Raising a lower bound with cutting planes, one fixed square at a time: 6 electrons in 5 orbitals of formaldehyde beside the allyl anion, 3.40 Å apart

Formaldehyde beside the allyl anion, stacked in parallel 3.40 Å apart (atoms 1 to 4 are the first one's). Bond lengths in Å: C1–O 1.19; C1–H3 1.10. We keep 6 electrons in 5 localized RHF/6-31G* orbitals, and freeze the other 34. Filled in the mean field: 1 = σ(C1–H3), 2 = π(C1–O), 3 = px(O). Empty: 4 = π*(C1–O), 5 = σ*(C1–H3).

Let a_p and b_p remove an up and a down electron from orbital p, and E_pq = a_p†a_q + b_p†b_q. Then H = Σ h_pq E_pq + ½ Σ (pq|rs) (E_pq E_rs − δ_qr E_ps) is defined by these rounded integrals, with h_pq = h_qp and (pq|rs) = (qp|rs) = (rs|pq). Any others are set to zero. That can drop small repulsion integrals, apart from their mean field, which we add to h. With that and the rounding, this H is only a model of the active space. Energies are in millihartree.
h11 = −2595, h22 = −2814, h33 = −2863, h44 = −2349, h55 = −1739, h13 = 127, h14 = −2, h15 = −260, h24 = 230, h25 = −5, h35 = −86, h45 = 8
(11|11) = 705, (11|22) = 356, (11|33) = 308, (11|44) = 436, (11|55) = 638, (22|22) = 589, (22|33) = 585, (22|44) = 527, (22|55) = 370, (33|33) = 750, (33|44) = 493, (33|55) = 333, (44|44) = 549, (44|55) = 440, (55|55) = 628
(12|12) = 11, (13|13) = 5, (14|14) = 31, (15|15) = 155, (23|23) = 27, (24|24) = 156, (25|25) = 9, (34|34) = 14, (35|35) = 23, (45|45) = 23
(11|12) = 2, (11|13) = 12, (11|14) = 2, (11|15) = 12, (11|24) = 92, (11|25) = −2, (11|35) = −43, (11|45) = 3, (22|13) = −19, (22|15) = 74, (22|24) = −95, (22|25) = 2, (22|35) = 38, (22|45) = −2, (33|13) = −20, (33|15) = 52, (33|24) = −159, (33|25) = 3, (33|35) = 77, (33|45) = −3, (44|13) = −14, (44|14) = 4, (44|15) = 102, (44|24) = −2, (44|25) = 2, (44|35) = 15, (55|12) = 2, (55|13) = 9, (55|24) = 78, (55|25) = −2, (55|35) = −39, (55|45) = 3
(12|14) = 18, (12|23) = −2, (12|25) = 8, (12|45) = 14, (13|15) = −20, (13|24) = 2, (13|35) = −2, (14|23) = −2, (14|25) = 13, (14|45) = 23, (15|24) = 32, (15|35) = 9, (23|25) = 2, (23|34) = −17, (23|45) = −6, (24|25) = −2, (24|35) = −44, (24|45) = 3, (25|34) = −4, (25|45) = 12, (34|45) = 2

E₀ is the lowest energy of this finite-basis H for 6 electrons with total spin 0. ⟨H⟩ is linear in the moments γ_pq = ⟨E_pq⟩ and Γ(pq|rs) = ⟨E_pq E_rs⟩ − δ_qr γ_ps, the spin-free one- and two-electron reduced density matrices (RDMs). As H is real, we can take the state to be real, with γ_pq = γ_qp and Γ(pq|rs) = Γ(rs|pq) = Γ(qp|sr). Minimizing ⟨H⟩ over all values of the moments that meet a chosen set of necessary conditions is a semidefinite program, and gives a lower bound (the variational 2-RDM method, or bootstrap).

Our operators are the excitations E_pq, the triplet excitations M_pq = √6 b_p†a_q, the singlet pairs S_pq = b_q a_p + b_p a_q, the triplet pairs T_pq = √6 a_q a_p, the hole pairs S† and T†, and c_p = √2 a_p and c†. The square roots only clear fractions. Averaging a state over all directions of its spin leaves γ and Γ unchanged, so we always do so, for trial states too. Then γ and Γ determine the averages of our operators' products. Normal ordering gives
⟨E_pq†E_rs⟩ = δ_pr γ_qs + Γ(qp|rs)
⟨M_pq†M_rs⟩ = 3δ_pr γ_qs − Γ(qp|rs) − 2Γ(qs|rp)
⟨S_pq†S_rs⟩ = Γ(pr|qs) + Γ(ps|qr)
⟨T_pq†T_rs⟩ = Γ(pr|qs) − Γ(ps|qr)
For holes, add 2δ_pq w_rs + 2δ_rs w_pq − δ_ps w_rq − δ_rq w_ps to each Γ(pq|rs), where w = δ − γ.

The N-representability conditions that we impose are:
- Sum rules, two for the number of electrons and one for the total spin: Σ γ_pp = 6, Σ_r Γ(pq|rr) = 5γ_pq and Σ_r Γ(pr|rq) = −γ_pq.
- Box bounds: 0 ≤ γ_pp ≤ 2, 0 ≤ Γ(pp|qq) ≤ 4, and any other γ is within ±1 and Γ within ±2.
- ⟨A†A⟩ ≥ 0 for each single operator A above.
- The square O†O has ⟨O†O⟩ ≥ 0 for every real combination O of the operators in a chosen basis, so that their moment matrix ⟨A†B⟩ is positive semidefinite. It has a block for each type of operator, and the constant 1 counts as type E. Complete blocks give the P (S, T), Q (S†, T†) and G (E, M) conditions.

This H is small enough to diagonalize, so we do that first. To make a trial state, we take the main kets of the exact lowest state, and optimize and round their amplitudes. This trial state, which we don't normalize, gives an upper bound. In its kets, pq creates the singlet pair a_p†b_q† + a_q†b_p†, and pp creates a_p†b_p†.
ψ = 100|11 22 33⟩ − 18|11 33 44⟩ − 9|22 33 55⟩ + 3|11 24 33⟩ + 2|11 24 35⟩ + 2|12 33 45⟩ − 2|22 33 44⟩ + 2|33 44 55⟩ − |11 35 44⟩ + |13 22 55⟩
Its energy is U ≈ −9638.690, and its correlation energy, counted from its first ket, is 49. The orbitals hold 1.98, 1.93, 2.00, 0.07 and 0.02 electrons. By the gap we mean U minus the lower bound, and by a gain or loss a rise or fall of the lower bound. We also solve with complete blocks beforehand, and use that bound and E₀ to judge our progress and decide when to stop.

We start with the operators that come nearest to annihilating ψ, those whose ⟨A†A⟩ in ψ is under 0.3 times its average over all states with this number and spin:
Block E: all but the constant, E11, E22, E33, E41, E42, E43, E51, E52 and E53
Block M: all but M41, M42, M43, M51, M52 and M53
Block S: all but S11, S12, S13, S22, S23 and S33
Block S†: all but S44†, S45† and S55†
Block T: all but T12, T13 and T23
Block T†: all but T25† and T45†
Block c: c4, c5
Block c†: c1†, c2†, c3†
The bound is then −10790.

Instead of enlarging the basis, we now add cutting planes: single conditions ⟨O†O⟩ ≥ 0, in which O has up to 5 terms with fixed coefficients. The most violated cut on a few operators is the lowest eigenvector of their moment matrix at the minimizer. We also try 1 − θ times that matrix plus θ times the trial state's, which favours an O that nearly annihilates ψ. The eigenvectors are scaled and rounded to integers.

If the square averages to −v at the minimizer and to s in ψ, then moving the minimizer a fraction v/(v + s) of the way to ψ satisfies the cut. So its gain has the ceiling gap × v/(v + s). At each step we search all the operators, in the basis or not, for small sets that give a violated cut, and shortlist up to ten by cheap estimates that use ψ. We make their cuts for θ = 0, 0.5, 0.8 and 0.95, and discard any that the minimizer satisfies. We try the rest by solving again, and keep the best. Those that we show or work through are picked afterwards: the winner, and a random sample that favours cuts from the same set. Choices are made before rounding, and ties or very near ties are broken arbitrarily. Gains, losses and computed bounds follow from the rounded gaps, so a very small gain or loss shows as zero. Moments, matrix entries, weights and other diagnostics are each rounded from unrounded values, so they can disagree in the last digits, or show as zero when small. Numbers are computed in floating point unless they are called proved. Proved bounds are rounded outwards, and the windows between them come from the printed numbers. By the minimizer we mean the optimal moments, taken near their analytic centre if they aren't unique.

The dual solution is a certificate: it writes ⟨H⟩ as the bound plus nonnegative terms, such as weighted squares. A term's slack is its value in ψ, so the slacks add up to the gap and show where the bound, or ψ, falls short. In a tight certificate, an operator's square can therefore have a large weight only if the operator nearly annihilates ψ. A certificate's split into squares isn't unique, so squares that we quote in different places can come from different splits.

Step 1. The gap is 1151. We try 29 cuts, and show 7.
Slack in each block or other part of the certificate, leaving out any that rounds to zero: box bounds 1110, single operators 14, E 5, M 8, S 2, S† 9, T 1, T† 1, c† 1.
Terms with most slack, taking at most one from each block: 155(2 + Γ(15|15)) has 282; 156(2 + Γ(24|24)) has 258; 88(2 − Γ(24|35)) has 169.
The minimizer has Γ(24|24) = −2 (−0.35 in ψ; coefficient 156 in ⟨H⟩, counting every term with this moment). For A = M24 and B = M42,
⟨A†A⟩ = 3γ44 − 2Γ(22|44) − Γ(24|42) = 0
⟨A†B⟩ = −3Γ(24|24) = 6, ⟨B†B⟩ = 3γ22 − 2Γ(22|44) − Γ(24|42) = 6
In ψ, these entries are 0.19; 1.04, 5.78.
θ | O | ⟨O†O⟩ | in ψ | ceiling | gain
0 | 2A − B | −18 | 2.4 | 1016 | 234
0.8 | 3A − B | −30 | 1.3 | 1103 | 260
0.95 | 4A − B | −42 | 0.5 | 1137 | 273
0.95 | 7 E24 − 5 E35 + 2 E42 − E53 | −134 | 2.0 | 1134 | 335
0.5 | 2 E24 + E42 | −6.0 | 0.83 | 1011 | 234
0 | M24 − M35 − M42 + M53 | −36 | 10 | 901 | 47
0.5 | 2 S44 + 2 S55 + S11 + S33 | −56 | 6.9 | 1025 | 125
We keep the square of 7 E24 − 5 E35 + 2 E42 − E53. To see why E24 and E42 go together, note that E24|11 33 44⟩ = E42|11 22 33⟩. These kets have amplitudes −18 and 100 in ψ, so they cancel in E24 + 0.18 E42. Its square averages to 0.0079 in ψ, against 0.070 for E24 alone.

Step 2. The gap is 816. We try 24 cuts, and show 7.
Terms with most slack: 155(2 + Γ(15|15)) has 282; 84(2 + Γ(24|24)) has 138; 64(2 + Γ(15|24)) has 126.
The minimizer has Γ(15|15) = −2 (−0.18 in ψ; coefficient 155 in ⟨H⟩) and Γ(14|25) = −2 (−0.04 in ψ; coefficient 26 in ⟨H⟩). For A = M15, B = M42 and C = M51,
⟨A†A⟩ = 3γ55 − 2Γ(11|55) − Γ(15|51) = 0
⟨A†B⟩ = −2Γ(14|25) − Γ(15|24) = 6, ⟨B†B⟩ = 3γ22 − 2Γ(22|44) − Γ(24|42) = 6
⟨A†C⟩ = −3Γ(15|15) = 6, ⟨B†C⟩ = −2Γ(12|45) − Γ(15|42) = 0, ⟨C†C⟩ = 3γ11 − 2Γ(11|55) − Γ(15|51) = 6
In ψ, these entries are 0.052; 0.12, 5.78; 0.537, 0.03, 5.94.
θ | O | ⟨O†O⟩ | in ψ | ceiling | gain
0 | 2A − B − C | −36 | 9.4 | 647 | 156
0.8 | 4A − B − C | −84 | 7.4 | 750 | 233
0.95 | 12A − 2C − B | −402 | 8.5 | 799 | 330
0.8 | 2 M24 − 2 M25 − M42 + M52 | −84 | 8.1 | 744 | 14
0 | 2 S55 + S11 + S13 | −26 | 4.5 | 696 | 58
0.5 | 2 S11† + 2 S22† + S44† + S55† | −56 | 4.0 | 762 | 129
0 | 2 S11† + S55† | −12 | 2.7 | 666 | 232
We keep the square of 12 M15 − 2 M51 − M42. Note that M15|22 33 55⟩ = −M51|11 22 33⟩. These kets have amplitudes −9 and 100 in ψ, so they cancel in M15 − 0.09 M51. Its square averages to 0.0031 in ψ, against 0.052 for M15 alone.

Step 3. The gap is 486. We try 19 cuts, and show 7.
Terms with most slack: 84(2 + Γ(24|24)) has 138; 38(2 + Γ(15|24)) has 75; 31(2 + Γ(14|14)) has 61.
The minimizer has Γ(24|24) = −2 (−0.35 in ψ; coefficient 156 in ⟨H⟩). For A = M24 and B = M42,
⟨A†A⟩ = 3γ44 − 2Γ(22|44) − Γ(24|42) = 0
⟨A†B⟩ = −3Γ(24|24) = 6, ⟨B†B⟩ = 3γ22 − 2Γ(22|44) − Γ(24|42) = 6
In ψ, these entries are 0.19; 1.04, 5.78.
θ | O | ⟨O†O⟩ | in ψ | ceiling | gain
0 | 2A − B | −18 | 2.4 | 429 | 125
0.8 | 3A − B | −30 | 1.3 | 466 | 139
0.95 | 4A − B | −42 | 0.5 | 480 | 134
0.8 | 2 M24 − 2 M25 − M42 + M52 | −84 | 8.1 | 443 | 14
0.5 | 4 M24 − 2 M42 + M53 | −92 | 15 | 418 | 81
0.5 | 2 S44 + S22 | −12 | 1.6 | 429 | 125
0.95 | 4 S22† + S44† | −28 | 0.3 | 481 | 146
We keep the square of 4 S22† + S44†. Note that S22†|11 33 44⟩ = S44†|11 22 33⟩. These kets have amplitudes −18 and 100 in ψ, so they cancel in S22† + 0.18 S44†. Its square averages to 0.0008 in ψ, against 0.13 for S22† alone.

Step 4. The gap is 340. We try 25 cuts, and show 9.
Slack by part: box bounds 308, single operators 1, E 3, cuts 16, M 6, S 1, S† 4, T† 1.
Terms with most slack: 38(2 + Γ(15|24)) has 75; 31(2 + Γ(14|14)) has 61.
The minimizer has Γ(14|25) = 2 (−0.04 in ψ; coefficient 26 in ⟨H⟩) and Γ(15|24) = −2 (−0.04 in ψ; coefficient 64 in ⟨H⟩). For A = T12† and B = T45†,
⟨A†A⟩ = 6 − 3γ11 − 3γ22 + Γ(11|22) − Γ(12|21) = 0
⟨A†B⟩ = Γ(14|25) − Γ(15|24) = 4, ⟨B†B⟩ = 6 − 3γ44 − 3γ55 + Γ(44|55) − Γ(45|54) = 6
In ψ, these entries are 0.0023; 0, 5.74.
θ | O | ⟨O†O⟩ | in ψ | ceiling | gain
0 | 2A − B | −10 | 5.7 | 217 | 64
0.5 | 3A − B | −18 | 5.8 | 257 | 77
0.8 | 6A − B | −42 | 5.8 | 299 | 87
0.95 | 21A − B | −162 | 6.8 | 326 | 25
0.8 | 4 E15 + E42 | −14 | 1.9 | 299 | 62
0 | 2 E24 + E51 | −6.0 | 2.1 | 252 | 48
0.95 | 9 E34 − 8 E25 + E43 − E52 | −132 | 5.3 | 327 | 31
0.5 | 2 M25 + M42 − M52 | −36 | 12 | 255 | 12
0 | 2 T45 − T12 | −10 | 5.8 | 215 | 64
We keep the square of 6 T12† − T45†. Since T12† puts an electron into the nearly full σ(C1–H3), it nearly annihilates ψ, and its square averages to only 0.0023 there.

Step 5. The gap is 252.9. We try 27 cuts, and show 7.
The minimizer has Γ(14|14) = −2 (−0.04 in ψ; coefficient 31 in ⟨H⟩) and Γ(11|44) = 1.06 (0.13 in ψ). For A = M14 and B = M41,
⟨A†A⟩ = 3γ44 − 2Γ(11|44) − Γ(14|41) = 0.37
⟨A†B⟩ = −3Γ(14|14) = 6, ⟨B†B⟩ = 3γ11 − 2Γ(11|44) − Γ(14|41) = 2.56
In ψ, these entries are 0.007; 0.115, 5.74.
θ | O | ⟨O†O⟩ | in ψ | ceiling | gain
0 | A − B | −9.1 | 5.5 | 158 | 33.9
0.5 | 2A − B | −20 | 5.3 | 200 | 49.4
0.8 | 4A − B | −40 | 4.9 | 225 | 48.3
0.95 | 11A − B | −85 | 4.1 | 241 | 19.4
0.8 | 2 M25 − 2 M34 + M43 − M52 | −84 | 11 | 224 | 47.5
0 | 2 M35 + M42 − M51 | −40 | 11 | 198 | 33.6
0.8 | 3 S11† + S44† | −22 | 3.7 | 216 | 53.9
We keep the square of 3 S11† + S44†. Since S11† puts an electron into the nearly full σ(C1–H3), it nearly annihilates ψ, and its square averages to only 0.034 there.

Step 6. The gap is 199.0. We try 29 cuts, and show 8.
Terms with most slack: 18(2 + Γ(15|35)) has 36; 14(2 + Γ(34|34)) has 28; 13(2 + Γ(15|24)) has 25.
The minimizer has Γ(34|34) = −2 (0.00 in ψ; coefficient 14 in ⟨H⟩) and Γ(24|35) = 2 (0.08 in ψ; coefficient −88 in ⟨H⟩). For A = M34, B = M43 and C = M52,
⟨A†A⟩ = 3γ44 − 2Γ(33|44) − Γ(34|43) = 0.53
⟨A†B⟩ = −3Γ(34|34) = 6, ⟨B†B⟩ = 3γ33 − 2Γ(33|44) − Γ(34|43) = 3.55
⟨A†C⟩ = −2Γ(24|35) − Γ(25|34) = −6, ⟨B†C⟩ = −2Γ(23|45) − Γ(25|43) = 0.09, ⟨C†C⟩ = 3γ22 − 2Γ(22|55) − Γ(25|52) = 3.26
In ψ, these entries are 0.003; 0, 5.79; −0.113, 0, 5.74.
θ | O | ⟨O†O⟩ | in ψ | ceiling | gain
0 | 2A − B + C | −39 | 11 | 155 | 30.3
0.8 | 4A − B + C | −81 | 11 | 175 | 37.3
0.95 | 13A − B + C | −216 | 9.1 | 191 | 25.0
0.95 | 7 M34 − 6 M25 − M43 + M52 | −265 | 9.0 | 192 | 56.1
0.5 | 2 M25 + M42 + M43 − M52 | −59 | 17 | 154 | 15.2
0.5 | 2 S55 + S13 + S22 | −26 | 5.8 | 163 | 28.7
0.95 | 6 S55 + S13 | −25 | 2.7 | 180 | 13.9
0.5 | 2 S13† + S55† | −12 | 3.8 | 151 | 27.5
We keep the square of 7 M34 − 6 M25 − M43 + M52.

Step 7. The gap is 142.9. We try 18 cuts, and show 6.
Slack by part: box bounds 86, E 5, cuts 40, M 7, S 1, S† 3, T† 1.
Terms with most slack: 18(2 + Γ(15|35)) has 36; 13(2 + Γ(15|24)) has 25; the square of T12† − 0.17 T45† with weight 77 has 12.
The minimizer has Γ(15|35) = −2 (−0.02 in ψ; coefficient 18 in ⟨H⟩). For A = S13 and B = S55,
⟨A†A⟩ = Γ(11|33) + Γ(13|31) = 1.74
⟨A†B⟩ = 2Γ(15|35) = −4, ⟨B†B⟩ = 2Γ(55|55) = 0.61
In ψ, these entries are 1.98; −0.04, 0.033.
θ | O | ⟨O†O⟩ | in ψ | ceiling | gain
0 | A + B | −5.7 | 1.9 | 107 | 25.2
0.5 | 2B + A | −12 | 2.0 | 122 | 25.5
0.95 | 6B + A | −24 | 2.7 | 128 | 12.9
0 | 3 E35 + 2 E51 | −16 | 7.7 | 96 | 24.1
0 | M15 + M35 − M51 − M53 | −36 | 11 | 109 | 6.3
0.8 | 4 M35 − M51 | −42 | 5.5 | 126 | 31.4
We keep the square of 4 M35 − M51.

Step 8. The gap is 111.5. We try 20 cuts, and show 7.
The minimizer has Γ(15|24) = −2 (−0.04 in ψ; coefficient 64 in ⟨H⟩). For A = E15 and B = E42,
⟨A†A⟩ = γ55 + Γ(15|51) = 0.488
⟨A†B⟩ = Γ(15|24) = −2, ⟨B†B⟩ = γ22 + Γ(24|42) = 1.32
In ψ, these entries are 0.017; −0.04, 1.93.
θ | O | ⟨O†O⟩ | in ψ | ceiling | gain
0 | A + B | −2.2 | 1.9 | 60 | 12.7
0.5 | 2A + B | −4.7 | 1.8 | 81 | 15.7
0.8 | 4A + B | −6.9 | 1.9 | 87 | 11.6
0 | E24 + E51 | −2.0 | 2.0 | 56 | 12.6
0.5 | 2 M15 − M51 | −11 | 4.0 | 82 | 0.1
0.8 | 4 M25 + M42 + M52 | −76 | 12 | 96 | 6.4
0.8 | 4 S11† + S55† | −24 | 1.6 | 105 | 0.1
We keep the square of 2 E15 + E42.

Step 9. The gap is 95.8. We try 24 cuts, and show 5.
Terms with most slack: the square of T12† − 0.17 T45† with weight 72 has 12; the square of S11† + 0.33 S44† with weight 23 has 10; the square of M15 − 0.17 M51 − 0.08 M42 with weight 155 has 9.
The minimizer has Γ(14|25) = 2 (−0.04 in ψ; coefficient 26 in ⟨H⟩) and Γ(25|25) = 2 (0.00 in ψ; coefficient 9 in ⟨H⟩). For A = E25, B = E41, C = E42 and D = E52,
⟨A†A⟩ = γ55 + Γ(25|52) = 0.357
⟨A†B⟩ = Γ(14|25) = 2, ⟨B†B⟩ = γ11 + Γ(14|41) = 1.58
⟨A†C⟩ = Γ(24|25) = 2, ⟨B†C⟩ = γ12 + Γ(14|42) = 0.00, ⟨C†C⟩ = γ22 + Γ(24|42) = 1.48
⟨A†D⟩ = Γ(25|25) = 2, ⟨B†D⟩ = Γ(14|52) = −0.01, ⟨C†D⟩ = Γ(24|52) = 0.01, ⟨D†D⟩ = γ22 + Γ(25|52) = 1.60
In ψ, these entries are 0.0025; −0.04, 1.91; 0, 0, 1.93; 0.00, 0.00, 0, 1.91.
θ | O | ⟨O†O⟩ | in ψ | ceiling | gain
0 | 2A − B − C − D | −18 | 5.9 | 72 | 8.8
0.8 | 4A − B − C − D | −38 | 6.1 | 83 | 11.0
0.95 | 17A − B − C − D | −96 | 7.8 | 89 | 5.7
0 | 2 E25 − E41 − E42 | −12 | 4.0 | 72 | 7.3
0.8 | 3 M25 + 2 M24 + M52 | −47 | 6.6 | 84 | 5.4
We keep the square of 4 E25 − E41 − E42 − E52.

Step 10. The gap is 84.8. We try 19 cuts, and show 9.
Slack by part: box bounds 16, E 5, cuts 52, M 7, S 1, S† 3, T† 1.
The minimizer has Γ(35|35) = −2 (0.00 in ψ; coefficient 23 in ⟨H⟩) and Γ(25|34) = −2 (−0.04 in ψ; coefficient −8 in ⟨H⟩). For A = M35, B = M42 and C = M53,
⟨A†A⟩ = 3γ55 − 2Γ(33|55) − Γ(35|53) = 0
⟨A†B⟩ = −Γ(24|35) − 2Γ(25|34) = 4.5, ⟨B†B⟩ = 3γ22 − 2Γ(22|44) − Γ(24|42) = 6
⟨A†C⟩ = −3Γ(35|35) = 6, ⟨B†C⟩ = −2Γ(23|54) − Γ(24|53) = 0, ⟨C†C⟩ = 3γ33 − 2Γ(33|55) − Γ(35|53) = 6
In ψ, these entries are 0.00; 0, 5.78; 0, 0.00, 5.94.
θ | O | ⟨O†O⟩ | in ψ | ceiling | gain
0 | 2A − B − C | −30 | 12 | 61 | 2.5
0.5 | 3A − B − C | −51 | 12 | 69 | 3.0
0.8 | 5A − B − C | −93 | 12 | 75 | 3.6
0.95 | 17A − B − C | −345 | 12 | 82 | 3.8
0 | 2 E35 + E53 | −6.0 | 2.0 | 64 | 3.4
0.95 | 14 M25 + M42 | −162 | 7.2 | 81 | 1.1
0.8 | 4 M35 − M53 | −42 | 5.9 | 74 | 3.9
0.95 | 13 S55 + S33 | −100 | 10 | 77 | 1.6
0.95 | 14 S33† + S55† | −108 | 4.0 | 82 | 4.3
We keep the square of 14 S33† + S55†.

Step 11. The gap is 80.5. We try 33 cuts, and show 10.
The minimizer has γ15 = 1 (0.00 in ψ; coefficient −520 in ⟨H⟩) and Γ(11|15) = 1 (0.00 in ψ; coefficient 24 in ⟨H⟩). For A = E15 and B = E11,
⟨A†A⟩ = γ55 + Γ(15|51) = 0
⟨A†B⟩ = γ15 + Γ(11|15) = 2, ⟨B†B⟩ = γ11 + Γ(11|11) = 4
In ψ, these entries are 0.0172; −0.002, 3.96.
θ | O | ⟨O†O⟩ | in ψ | ceiling | gain
0 | 2A − B | −4.0 | 4.0 | 40 | 2.0
0.5 | 4A − B | −12 | 4.3 | 59 | 2.6
0.8 | 8A − B | −28 | 5.1 | 68 | 1.6
0.95 | 23A − B | −88 | 13 | 70 | 0.2
0.95 | 12 E15 − 1 | −23 | 3.5 | 70 | 0.2
0.5 | 2 M12 + 2 M22 + 2 M32 + M52 | −30 | 6.0 | 67 | 4.5
0.8 | 4 M25 + M42 | −42 | 5.9 | 71 | 1.8
0.5 | 8 S11† + S44† | −6.7 | 4.8 | 47 | 1.4
0.5 | 2 T14† + 2 T24† + 2 T34† − T45† | −30 | 6.0 | 67 | 5.0
0.95 | 24 c3† + c1† + c2† + c5† | −50 | 2.9 | 76 | 0.1
We keep the square of 2 T14† + 2 T24† + 2 T34† − T45†.

Step 12, showing only what we keep:
step | gap | θ | O | ⟨O†O⟩ | in ψ | ceiling | gain
12 | 75.5 | 0.8 | 3 M25 − 2 M35 + M42 | −46 | 5.9 | 67 | 2.4

With 12 cuts, the bound is −9711.8 and the gap is 73.1. We stop here, because our limited search finds no candidate that gains much, though a wider one might. These are the cuts' weights in the final certificate, and what each is now worth:
step | gain when added | weight now | loss if removed now
1 | 335 | 2.1 | 136.9
2 | 330 | 1.1 | 348
3 | 146 | 6.1 | 170.1
4 | 87 | 1.9 | 45.2
5 | 53.9 | 2.6 | 55.4
6 | 56.1 | 0.33 | 72.1
7 | 31.4 | 0.75 | 31.4
8 | 15.7 | 3.9 | 22.7
9 | 11.0 | 0.37 | 12.1
10 | 4.3 | 0.038 | 4.0
11 | 5.0 | 0.17 | 4.8
12 | 2.4 | 0.056 | 2.4
Putting the cuts' terms into the basis instead (11 more operators), so that the solver can choose the coefficients, leaves a gap of 15.44.

Completing every block, which gives all of P, Q and G, would leave a gap of 2.854. Adding the T1 and T2 conditions as well, ⟨O†O + OO†⟩ ≥ 0 for every cubic O, would leave 0.861.

The sum-of-squares certificate for the conditions that we chose, rounded to rational numbers and verified in exact arithmetic, proves E₀ ≥ −9711.9.

With the trial state, we have proved −9711.9 ≤ E₀ ≤ −9638.6, a window of 73.3, or 1.5 times ψ's correlation energy. Our earlier diagonalization gave E₀ ≈ −9639.5, so the lower bound is off by 72.4 and the upper by 0.9.